Spin conditions in density-matrix bounds: 1,2,4-triazine (C₃H₃N₃) with C1–H1 at 1.3 Å, (6e, 6o)

The model geometry is planar Cs, with these bond lengths in Å: C1–C2 1.40; C1–N3 1.32; C2–N1 1.32; N1–N2 1.30; C3–N2 1.32; C3–N3 1.33; C1–H1 1.08; C2–H2 1.08; C3–H3 1.08. Angles: N3–C1–C2 120°, N1–C2–C1 121°, C3–N3–C1 115°, H1–C1–C2 123°, H2–C2–C1 123°, H3–C3–N3 117°. From there C1–H1 is set to 1.3 Å, the pieces moving rigidly. H is the Coulomb Hamiltonian of 6 electrons in the 6 natural orbitals of a CASSCF/6-31G solution, averaged equally over ³A′ and ¹A′, with 18 inner orbitals (16 a′, 2 a″) kept full. This finite model is defined by its integrals in double precision, and its lower bounds say nothing about the continuum.

Orbitals (Cs labels; main atomic weights):
1 (a′): σ(C1–N3); N3 2p 53%, C1 2p 28%
2 (a′): σ(C1–H1); H1 1s 44%, C1 2p 41%
3 (a″): π(C1–N3); N3 2p 41%, C1 2p 41%
4 (a″): π*(C1–N3); C1 2p 41%, N3 2p 37%
5 (a′): σ*(C1–H1); H1 1s 54%, C1 2p 24%
6 (a′): σ*(C1–N3); C1 2p 37%, N3 2p 29%, C1 2s 15%

The determinant Φ with occupations |221100⟩ and unpaired spins up lies at −278.2731 hartree. E is H's lowest triplet eigenvalue, in millihartree (mEh) from there, and −E will be called the correlation energy. How much does each way of imposing the spin tighten the lower bound, and can the bounds order the triplet and the singlet of this H?

Energy bounds are rounded outwards (lower ones down, upper ones up). The gaps and percentages that follow come from the printed numbers.

⟨H⟩ is linear in the one- and two-electron density matrices (the moments), so its minimum under conditions that every state obeys is a lower bound, here certified in interval arithmetic. The minimizing moments are called the optimum. With annihilators a, occupations n = a†a and their total N, ⟨B†B⟩ ≥ 0 for any linear combination B of monomials aa (D), a†a† (Q) or a†a (G). For aaa (T1) or a†aa (T2), the three-electron terms cancel in ⟨B†B + BB†⟩ ≥ 0. T2′ is ⟨B†B + CC†⟩ ≥ 0, where C is of type a†aa and B adds single annihilators to it.

Full CI (93 ³A′ functions) gives a state Ψ with the leading weights |221100⟩ 0.967, |201120⟩ 0.017, |021102⟩ 0.0054, |211110⟩ 0.0030, |212010⟩ 0.0027, |122001⟩ 0.0016 and occupations 1.984, 1.959, 1.004, 0.996, 0.042, 0.015. Ψ proves E ≤ −43.482 and is numerically exact, so a lower bound's gap to that is its own slack. The lowest singlet (¹A′, led by |222000⟩ 0.943, |220200⟩ 0.023) is at most −255.602, the lowest quintet (⁵A′, led by |211110⟩ 0.988, |011112⟩ 0.0056) is at most 394.2 and the lowest septet (⁷A′, led by |111111⟩ 1.00) is at most 1276.7.

With only ⟨X(N − 6)⟩ = 0, for X = 1 or a†a, every spin is admitted, so the singlet caps the bound at −255.602. ⟨X(S_z − 1)⟩ = 0 admits every S ≥ 1. ⟨S²⟩ = 2 on spin-averaged moments admits mixtures, such as 2/3 singlet and 1/3 quintet (2/3×0 + 1/3×6 = 2). Those trial states give 2/3×(−255.602) + 1/3×394.2 ≈ −39.0, which is above E, so this mixture does no harm. One can also fix ⟨S²⟩ together with any S_z of the triplet. In the top component, S_z = 1, which is Ψ's and has 4 ↑ and 2 ↓ electrons, ⟨S₋S₊⟩ = 2 − 1×2 = 0, so ⟨XS₊⟩ = 0 as well.

Lower bounds on E, with gaps over the correlation energy:
imposed | moments | DQG | DQG+T1 | DQG+T1+T2′ | seconds | ⟨S²⟩ at DQG
no spin | 204 | −261 (500%) | −257 (491%) | −256 (489%) | 0.04/0.07/0.4 | 0.00
S², averaged | 204 | −68.8 (58%) | −45.67 (5.0%) | −44.931 (3.3%) | 0.04/0.08/0.4 | 2.00
S_z = 1 alone | 500 | −44.945 (3.4%) | −43.625 (0.33%) | −43.493 (0.025%) | 0.2/0.3/1.8 | 2.00
S², S_z = 0 | 500 | −68.8 (58%) | −45.56 (4.8%) | −44.819 (3.1%) | 0.1/0.3/1.7 | 2.00
S², S_z = 1, S₊ | 500 | −44.909 (3.3%) | −43.616 (0.31%) | −43.492 (0.023%) | 0.1/0.3/1.8 | 2.00

The top component closes 94% of the averaged DQG gap. In a true triplet, the projection theorem gives that component's n↑, n↓ = n/2 ± 1/2 ⟨s·S⟩ for an orbital with occupation n and spin s. At the DQG optima (uncertified):
orbital | n↑, n↓ in Ψ | top component | averaged n | averaged ⟨s·S⟩ | implied n↑, n↓
1 | 0.993, 0.991 | 0.993, 0.990 | 1.956 | 0.043 | 1.000, 0.957
2 | 0.982, 0.977 | 0.981, 0.976 | 1.848 | 0.163 | 1.006, 0.843
3 | 0.999, 0.005 | 0.998, 0.006 | 1.276 | 0.797 | 1.037, 0.240
4 | 0.994, 0.002 | 0.993, 0.002 | 0.729 | 0.802 | 0.766, −0.037
5 | 0.023, 0.018 | 0.025, 0.018 | 0.151 | 0.161 | 0.156, −0.005
6 | 0.009, 0.007 | 0.009, 0.007 | 0.040 | 0.033 | 0.037, 0.004
No triplet has n₂↑ = 1.006, n₃↑ = 1.037, n₄↓ = −0.037 or n₅↓ = −0.005.

Even in the top component, the DQG optimum violates T1, for example on orbitals 1 [σ(C1–N3)], 2 [σ(C1–H1)], 5 [σ*(C1–H1)] and 6 [σ*(C1–N3)]. Take B₁ = a₆↑a₂↓a₁↑ and B₂ = a₆↑a₅↑a₁↓ (braces are anticommutators).
rounded mean of | Ψ | DQG
{B₁†, B₁} = n₁↑n₂↓n₆↑ + (1−n₁↑)(1−n₂↓)(1−n₆↑) = 1 − n₁↑ − n₂↓ − n₆↑ + n₁↑n₂↓ + n₁↑n₆↑ + n₂↓n₆↑ | 0.0023 | 0.0021
{B₂†, B₂} = n₁↓n₅↑n₆↑ + (1−n₁↓)(1−n₅↑)(1−n₆↑) | 0.0003 | −0.0001
{B₁†, B₂} = [n₆↑ + (1−n₆↑)]a†₁↑a†₂↓a₅↑a₁↓ = a†₁↑a†₂↓a₅↑a₁↓ | −0.0001 | −0.0009
The last column's −0.0001 for B₂ is already impossible, and the cross term makes it worse. For B = B₁ + 2B₂, ⟨B†B + BB†⟩ = 0.0021 − 4×0.0001 − 4×0.0009 = −0.0019, against 0.0031 in Ψ. Alone, this 2×2 block gives E ≥ −44.905, closing 0.3% of the gap.

There too, the DQG optimum violates T2, for example on orbitals 2 [σ(C1–H1)], 3 [π(C1–N3)], 4 [π*(C1–N3)] and 5 [σ*(C1–H1)]. Take B₁ = a†₂↓a₄↓a₃↓ and B₂ = a†₅↑a₄↑a₃↓.
rounded mean of | Ψ | DQG
{B₁†, B₁} = (1−n₂↓)n₃↓n₄↓ + n₂↓(1−n₃↓)(1−n₄↓) = n₂↓ − n₂↓n₃↓ − n₂↓n₄↓ + n₃↓n₄↓ | 0.9747 | 0.9741
{B₂†, B₂} = n₃↓n₄↑(1−n₅↑) + (1−n₃↓)(1−n₄↑)n₅↑ | 0.0010 | 0.0005
{B₁†, B₂} = [n₃↓ + (1−n₃↓)]a†₄↓a†₅↑a₄↑a₂↓ = a†₄↓a†₅↑a₄↑a₂↓ | 0.0299 | 0.0290
In the last column the cross term's size exceeds the Cauchy–Schwarz limit √(0.9741×0.0005) = 0.0221. For B = B₁ − 25B₂, ⟨B†B + BB†⟩ = 0.9741 + 625×0.0005 − 50×0.0290 = −0.1634, against 0.1047 in Ψ. Alone, this 2×2 block gives E ≥ −44.906, closing 0.2% of the gap.

With averaged moments, the DQG optimum violates T1, for example on orbitals 2 [σ(C1–H1)], 3 [π(C1–N3)] and 5 [σ*(C1–H1)]. Take B₁ = a₅↓a₃↑a₂↑ and B₂ = a₅↑a₃↓a₂↑.
rounded mean of | averaged Ψ | DQG
{B₁†, B₁} = n₂↑n₃↑n₅↓ + (1−n₂↑)(1−n₃↑)(1−n₅↓) = 1 − n₂↑ − n₃↑ − n₅↓ + n₂↑n₃↑ + n₂↑n₅↓ + n₃↑n₅↓ | 0.002 | 0.013
{B₂†, B₂} = n₂↑n₃↓n₅↑ + (1−n₂↑)(1−n₃↓)(1−n₅↑) | 0.003 | 0.001
{B₁†, B₂} = [n₂↑ + (1−n₂↑)]a†₃↑a†₅↓a₅↑a₃↓ = a†₃↑a†₅↓a₅↑a₃↓ | 0.000 | 0.024
In the last column the cross term's size exceeds the Cauchy–Schwarz limit √(0.013×0.001) = 0.004. For B = B₁ − B₂, ⟨B†B + BB†⟩ = 0.013 + 0.001 − 2×0.024 = −0.034, against 0.005 in the averaged Ψ.

The singlet is bounded with averaged moments and ⟨S²⟩ = 0. With the top component's bounds and the two trial energies, that encloses its height above the triplet.
conditions | singlet ≥ | at least | at most
DQG | −260.73 | −260.73 − (−43.482) = −217.248 | −255.602 − (−44.909) = −210.693
DQG+T1 | −256.597 | −256.597 − (−43.482) = −213.115 | −255.602 − (−43.616) = −211.986
DQG+T1+T2′ | −255.782 | −255.782 − (−43.482) = −212.300 | −255.602 − (−43.492) = −212.110
DQG proves that the singlet is the lower of the two in these orbitals, and the last rung pins the splitting to a width of 0.190, or 0.090% of the trial energies' difference.